Cutting planes from counting electrons and coupling spins: the valence electrons of AlH⁻ at 5.40 Å

AlH⁻, with its nuclei 5.40 Å apart along z. We keep 5 electrons in 5 localized ROHF/cc-pVTZ orbitals of the doublet, and freeze the other 10. Filled in the mean field: 1 = s(Al), 2 = s(H). Half filled: 3 = px(Al). Empty: 4 = py(Al), 5 = pz(Al).

H = Σ h_pq E_pq + ½ Σ (pq|rs)(E_pq E_rs − δ_qr E_ps), where E_pq = a_p†a_q + b_p†b_q, and a and b annihilate up and down electrons. Our bounds are for this finite model, defined by these rounded integrals, with h_pq = h_qp, (pq|rs) = (qp|rs) = (rs|pq) and all others zero. All energies are in millihartree.
h11 = −1111, h22 = −760, h33 = −836, h44 = −863, h55 = −868, h12 = −2, h15 = −27, h25 = −5
(11|11) = 349, (11|22) = 100, (11|33) = 297, (11|44) = 314, (11|55) = 308, (22|22) = 443, (22|33) = 98, (22|44) = 99, (22|55) = 118, (33|33) = 285, (33|44) = 264, (33|55) = 260, (44|44) = 312, (44|55) = 273, (55|55) = 303
(12|12) = 1, (13|13) = 63, (14|14) = 68, (15|15) = 65, (25|25) = 13, (34|34) = 17, (35|35) = 16, (45|45) = 17
(11|12) = −2, (11|15) = −3, (11|25) = 24, (22|12) = 2, (22|15) = 15, (22|25) = −55, (33|12) = −1, (33|15) = −1, (33|25) = 20, (44|12) = −1, (44|15) = 2, (44|25) = 21, (55|15) = 7, (55|25) = 22
(12|15) = 7, (14|45) = 2, (23|35) = 2, (24|45) = 2

How far can a lower bound on the energy E of the lowest doublet be raised by linear inequalities that can be derived by hand, with no new matrix conditions? The variational 2-RDM (two-electron reduced density matrix) lower bound, or bootstrap, is a semidefinite program. Its unknowns are the one- and two-body moments (expectation values), and it minimizes ⟨H⟩ under conditions that the true state meets. The moments that it finds, the minimizer, need not be those of any state. They can be taken real, and averaged over spin rotations and the changes of orbitals' signs that leave H unchanged. For an open shell, averaging over rotations makes the program smaller but the bound weaker. We start with the sum rules ⟨N⟩ = 5, ⟨E_pq N⟩ = 5⟨E_pq⟩ and ⟨S²⟩ = ¾, and with ⟨O†O⟩ ≥ 0 for every O that removes two electrons (the P condition), adds two (Q) or moves one (G). At each step we try several further conditions, and keep the cheapest that gains at least two thirds as much as the best.

For orbital 1, say, α1 = a1†a1, β1 = b1†b1, α1′ = 1 − α1, n1 = E11, m1 = 2 − n1, q1 = n1 − 1, S1 is its spin, and z1, s1 and d1 project on zero, single and double occupation. A configuration lists the number of electrons in each orbital. The upper bound comes from a trial state, here the lowest doublet eigenvector, at −2679.694. Its main configurations, with their weights rounded down, are 22100 96.1%, 02120 2.0%, 02102 1.6%, 21101 0.13%, 20102 0.04%. Numbers are computed in floating point unless they are called proved. Proved bounds are rounded outwards. Unproved energies and gains can be off by 1 in their last digit, as we round them so that they add up. Working uses the printed numbers, an expectation value given without working uses the unrounded moments, and a 0 may be a small number rounded.

Step 1. P, Q and G give −2684.394, which leaves a gap of 4.700. We show a few of the moments, rounded, in units of 10⁻⁴. We mostly pick ones that differ a lot from the trial state's, or that a test below depends on.
moment | meaning | trial state | minimizer
n4 | electrons in py(Al) | 403 | 1854
s3 | px(Al) singly occupied | 10000 | 8936
S1·S3 | spin correlation of s(Al) and px(Al) | 0 | 278
S1·S4 | spin correlation of s(Al) and py(Al) | 0 | 158
S2·S3 | spin correlation of s(H) and px(Al) | −11 | −516
S2·S4 | spin correlation of s(H) and py(Al) | 0 | −599
E51² | a pair from s(Al) to pz(Al) | −2506 | −3112
Against the trial state, the minimizer changes the terms of H that move no electrons by +6.26. Among the others, it saves most on moving a pair from s(Al) to pz(Al) (−3.94), then an electron from s(H) to pz(Al) (−3.59), then a pair from s(Al) to px(Al) (−2.36).

To find the numbered tests, we scan thousands of simple inequalities at the minimizer, and pick a few that it breaks, favouring short ones with a large estimated gain.

(1) While s(Al) holds one electron, the other orbitals have spin 0 or 1, to make ½ in all. Then S1·S = ½(S² + S1² − (S − S1)²) is ¾ or −¼. So S1·S ≤ ¾ s1.
⟨S1·S⟩ = ⟨¾ s1 + S1·S2 + S1·S3 + S1·S4 + S1·S5⟩ = ¾(65) + (−154) + 278 + 158 + 100 ≈ 431
⟨¾ s1 − S1·S⟩ = ¾(65) − 431 ≈ −382, which is impossible. The trial state gives 0.9.

(2) The spin of s(H) can't pair fully with px(Al) and py(Al) at once. They have spin j ≤ 1, and its product with a spin ½ is at least −(j + 1)/2. So S2·(S3 + S4) ≥ −s2.
⟨s2 + S2·S3 + S2·S4⟩ = 748 + (−516) + (−599) = −367, which is impossible. The trial state gives 3.6.

(3) X = β1′ + β3 − α1′ takes integer values, so X(X − 1) ≥ 0.
⟨½X(X − 1)⟩ = ⟨α1′ − α1′β1′ − α1′β3 + β1′β3⟩ = 566 − 533 − 379 + 193 = −153, which is impossible. The trial state gives 0.6.

A condition's cost is its number of Lagrange multipliers: one for an equation or inequality, and r(r + 1)/2 for each spin block with r rows, which makes 1000 for P, Q and G. Its gain is the rise in the bound when we add it and solve again.
condition | cost | gain
(1) alone | 1 | 3.218
(2) alone | 1 | 0.612
(3) alone | 1 | 1.966
(1) for every choice of orbitals | 5 | 3.263
(3) for every choice of orbitals | 20 | 2.800
(2) for every choice of orbitals | 30 | 0.700
We keep (1) alone, and the gap falls to 1.482.

Step 2.
moment | meaning | trial state | minimizer
q3 | excess electrons in px(Al) | 0 | −454
s3 | px(Al) singly occupied | 10000 | 9544
z1 | s(Al) empty | 365 | 415
S2·S4 | spin correlation of s(H) and py(Al) | 0 | −254
E52 | an electron from s(H) to pz(Al) | 250 | 621

(4) Let T = S1 + S2, the spin of s(Al) and s(H), and R = S − T. They must couple to spin ½, so T·S = ½(S² + T² − R²) is 0 if T² = 0, and otherwise has these ranges: T² = ¾, −¼ to ¾; T² = 2, −½ to 1. So T² + 3 T·S ≥ 0.
⟨T²⟩ = ⟨¾ s1 + ¾ s2 + 2 S1·S2⟩ = ¾(14) + ¾(323) + 2(−42) ≈ 169
⟨T·R⟩ = ⟨S1·S3 + S1·S4 + S1·S5 + S2·S3 + S2·S4 + S2·S5⟩ = −24 + 49 + 16 + (−148) + (−254) + (−124) = −485
With T·S = T² + T·R, ⟨T² + 3 T·S⟩ = ⟨4 T² + 3 T·R⟩ = 4(169) + 3(−485) = −779, which is impossible. The trial state gives 13.1.

(5) The spin of s(H) can couple to s(Al) only while that holds one electron, and S1·S2 is −¾ in a singlet and ¼ in a triplet. So S1·S2 ≥ −¾ s1.
⟨¾ s1 + S1·S2⟩ = ¾(14) + (−42) = −31.5, which is impossible. The trial state gives 1.1.

(6) W = 2 S2·S4 + S2·S3 vanishes unless s(H) has an unpaired electron. If only orbital 4 has one too, W ≥ −3/2, and if only 3 has, W ≥ −¾. If both have, W is ¾ in the quartet and −¾ ± ½√3 in the doublets. So, rounding down, W ≥ −(13/8) s2.
⟨(13/8) s2 + 2 S2·S4 + S2·S3⟩ = (13/8)(323) + 2(−254) + (−148) ≈ −131, which is impossible. The trial state gives 12.5.

condition | cost | gain
(4) alone | 1 | 0.331
(5) alone | 1 | 0.148
(6) alone | 1 | 0.093
(3) alone | 1 | 0.000
(4) for every choice of orbitals | 10 | 0.331
(5) for every choice of orbitals | 20 | 0.151
(3) for every choice of orbitals | 20 | 0.073
(6) for every choice of orbitals | 60 | 0.263
The last addition has cut the gain of (3) from 1.966 to 0.000. We keep (4) alone, and the gap falls to 1.151.

Step 3.
moment | meaning | trial state | minimizer
q3 | excess electrons in px(Al) | 0 | −219
s3 | px(Al) singly occupied | 10000 | 9779
z1 | s(Al) empty | 365 | 408
m1n4 | holes in s(Al) times electrons in py(Al) | 807 | 1287
E51² | a pair from s(Al) to pz(Al) | −2506 | −2716

(7) X = β4 + β5 − α1′ takes integer values, so X(X − 1) ≥ 0.
⟨½X(X − 1)⟩ = ⟨α1′ − α1′β4 − α1′β5 + β4β5⟩ = 411 − 326 − 246 + 120 = −41, which is impossible. The trial state gives 0.7.

(8) X = m2 − q3, or 3 less the electrons in s(H) and px(Al), takes integer values, so X² ≥ X.
⟨X⟩ = ⟨m2 − q3⟩ = 223 − (−219) = 442
⟨X²⟩ = ⟨1 + m2 + 2 z2 − s3 − 2 m2q3⟩ = 10000 + 223 + 2(7) − 9779 − 2(48) = 362
⟨½X(X − 1)⟩ = ½(362) − ½(442) = −40, which is impossible. The trial state gives 5.

(9) W = 3 S1·S2 − S1·S3 vanishes unless s(Al) has an unpaired electron. If only orbital 2 has one too, W ≥ −9/4, and if only 3 has, W ≥ −¼. If both have, W is ½ in the quartet and −½ ± ½√13 in the doublets. So, rounding down, W ≥ −(19/8) s1.
⟨(19/8) s1 + 3 S1·S2 − S1·S3⟩ = (19/8)(7) + 3(−20) − 9 ≈ −52, which is impossible. The trial state gives 3.2.

condition | cost | gain
(7) alone | 1 | 0.099
(8) alone | 1 | 0.019
(9) alone | 1 | 0.040
(8) for every choice of orbitals | 10 | 0.019
(5) for every choice of orbitals | 20 | 0.040
(7) for every choice of orbitals | 30 | 0.101
(9) for every choice of orbitals | 60 | 0.047
(6) for every choice of orbitals | 60 | 0.049
We keep (7) alone, and the gap falls to 1.052.

Step 4.
moment | meaning | trial state | minimizer
q3 | excess electrons in px(Al) | 0 | −158
s3 | px(Al) singly occupied | 10000 | 9681
z1 | s(Al) empty | 365 | 405
S3·S4 | spin correlation of px(Al) and py(Al) | 0 | 95
E51² | a pair from s(Al) to pz(Al) | −2506 | −2698
Against the trial state, the minimizer changes the terms of H that move no electrons by +2.41. Among the others, it saves most on moving a pair from s(Al) to pz(Al) (−1.25), then a pair from s(Al) to py(Al) (−0.81), then an electron from s(H) to pz(Al) (−0.54).

(10) The spin of s(Al) can't pair fully with s(H) and pz(Al) at once. They have spin j ≤ 1. So S1·(S2 + S5) ≥ −s1.
⟨s1 + S1·S2 + S1·S5⟩ = 7 + (−15) + (−4) = −12, which is impossible. The trial state gives 0.5.

(11) Let F be the part of H on s(Al), py(Al) and pz(Al), with the mean field of electrons outside (2 in orbital 2, 1 in orbital 3), which makes h11 = −646.5, h44 = −409.5, h55 = −393, h14 = 0, h15 = 2 and h45 = 0.
Diagonalizing it for each number of electrons and spin that can occur there, and rounding down to eighths, shows that F is at least: (0, 0) 0, (1, ½) −646.625, (2, 0) −962.375, (2, 1) −810.125, (3, ½) −803.25, (3, 3/2) −704, (4, 0) −345.625, (4, 1) −380, (5, ½) 354.5, (6, 0) 1346.
With X = n1 + n4 + n5 − 2 and T = S1 + S4 + S5, it follows that F ≥ L = −962.375 + 40 X + 134 X² − 20 T². This is a subsystem constraint.
As plain numbers, the minimizer has ⟨F⟩ = −955.89, ⟨X⟩ = 0.0334, ⟨X²⟩ = 0.0467 and ⟨T²⟩ = 0.0152, so ⟨F − L⟩ = −955.89 + 962.375 − 40(0.0334) − 134(0.0467) + 20(0.0152) ≈ −0.8, which is impossible. The trial state gives 0.05.

(12) While py(Al) holds one electron, the other orbitals have spin 0 or 1, to make ½ in all. Then S4·S = ½(S² + S4² − (S − S4)²) is ¾ or −¼. So S4·S ≤ ¾ s4.
⟨S4·S⟩ = ⟨¾ s4 + S1·S4 + S2·S4 + S3·S4 + S4·S5⟩ = ¾(159) + 4 + (−49) + 95 + 8 ≈ 177
⟨¾ s4 − S4·S⟩ = ¾(159) − 177 ≈ −58, which is impossible. The trial state gives 0.

A triangle inequality says that the probabilities of an occupation pattern on three spin orbitals and of its opposite have a nonnegative sum.
condition | cost | gain
(10) alone | 1 | 0.033
(11) alone | 1 | 0.125
(12) alone | 1 | 0.019
(10), (11) and (12) | 3 | 0.156
(12) for every choice of orbitals | 5 | 0.031
(10) for every choice of orbitals | 30 | 0.033
(6) for every choice of orbitals | 60 | 0.031
(9) for every choice of orbitals | 60 | 0.030
all triangle inequalities | 240 | 0.027
We keep (11) alone, and the gap falls to 0.927.

Step 5.
moment | meaning | trial state | minimizer
s3 | px(Al) singly occupied | 10000 | 9404
z1 | s(Al) empty | 365 | 411
n4n5 | electrons in py(Al) times electrons in pz(Al) | 1 | 290
S3·S4 | spin correlation of px(Al) and py(Al) | 0 | 91
E51² | a pair from s(Al) to pz(Al) | −2506 | −2698

(13) W = S1·S2 − S1·S3 vanishes unless s(Al) has an unpaired electron. If only orbital 2 has one too, W ≥ −¾, and if only 3 has, W ≥ −¼. If both have, W is 0 in the quartet and ±½√3 in the doublets. So, rounding down, W ≥ −⅞ s1.
⟨⅞ s1 + S1·S2 − S1·S3⟩ = ⅞(11) + (−21) − 31 ≈ −42, which is impossible. The trial state gives 1.1.

(14) An orbital that is empty or doubly occupied acts as a spin ½ (Anderson's pseudospin), which adding a pair flips. W = ¼[(n4 − 1)(n5 − 1) + (E45² + E54²)] is a product of the pseudospins of py(Al) and pz(Al). It is ¼ or −¾ if neither is singly occupied, and otherwise 0. So W ≤ ¼(1 − s4).
⟨¼(1 − s4) − W⟩ = ⟨¼ n5 + ½ d4 − ¼ n4n5 − ½ E54²⟩ = ¼(481) + ½(253) − ¼(290) − ½(413) ≈ −32, which is impossible. The trial state gives 7.4. Mixing in 32/39.4 ≈ 81% of the trial state would repair it, so alone it can close at most that much of the gap.

(15) While px(Al) holds one electron, the other orbitals have spin 0 or 1, to make ½ in all. Then S3·S = ½(S² + S3² − (S − S3)²) is ¾ or −¼. So S3·S ≤ ¾ s3.
⟨S3·S⟩ = ⟨¾ s3 + S1·S3 + S2·S3 + S3·S4 + S3·S5⟩ = ¾(9404) + 31 + (−80) + 91 + 26 = 7121
⟨¾ s3 − S3·S⟩ = ¾(9404) − 7121 = −68, which is impossible. The trial state gives 10.9.

condition | cost | gain
(13) alone | 1 | 0.052
(14) alone | 1 | 0.004
(15) alone | 1 | 0.001
(10) alone | 1 | 0.031
(15) for every choice of orbitals | 5 | 0.008
(14) for every choice of orbitals | 20 | 0.004
(10) for every choice of orbitals | 30 | 0.045
(13) for every choice of orbitals | 60 | 0.062
We keep (13) alone, and the gap falls to 0.875.

Erdahl's T1 condition is ⟨O†O + OO†⟩ ≥ 0 for any sum O of products of three annihilators. The three-body terms cancel. T2 is like T1, but for products of a creator followed by two annihilators. T2′ extends T2 by letting each of its two squares add its own single annihilators, on any of the same orbitals, to O.
These five additions cost 5, and close 81% of the gap. Leaving out each addition in turn would lose 1.405, 0.417, 0.000, 0.148 and 0.052. So (7) could now be dropped. For comparison, P, Q and G would leave 1.643 with all of T1 at a cost of 875, or 0.003 with all of T2′ at a cost of 10455. On top of all of T2′, our inequalities would add next to nothing.

For the member of the multiplet with Sz = S, which S₊ annihilates, instead of the average over rotations, P, Q and G alone would cost 2795 and leave an energy gap of 0.603.

For the conditions that we kept, the Lagrange multipliers write H as a constant plus terms with nonnegative expectation values (a sum-of-squares certificate, too long to print). Rounding them and the trial state, checking in exact arithmetic and rounding the result outwards proves −2680.569 ≤ E ≤ −2679.693.
Evaluating the certificate in the trial state shows where the remaining gap is, rounded so as to add up: 0.046 in P, 0.538 in Q, 0.255 in G, 0.009 in (1), 0.012 in (4), 0.012 in (11) and 0.003 in (13). The other condition has under 0.001.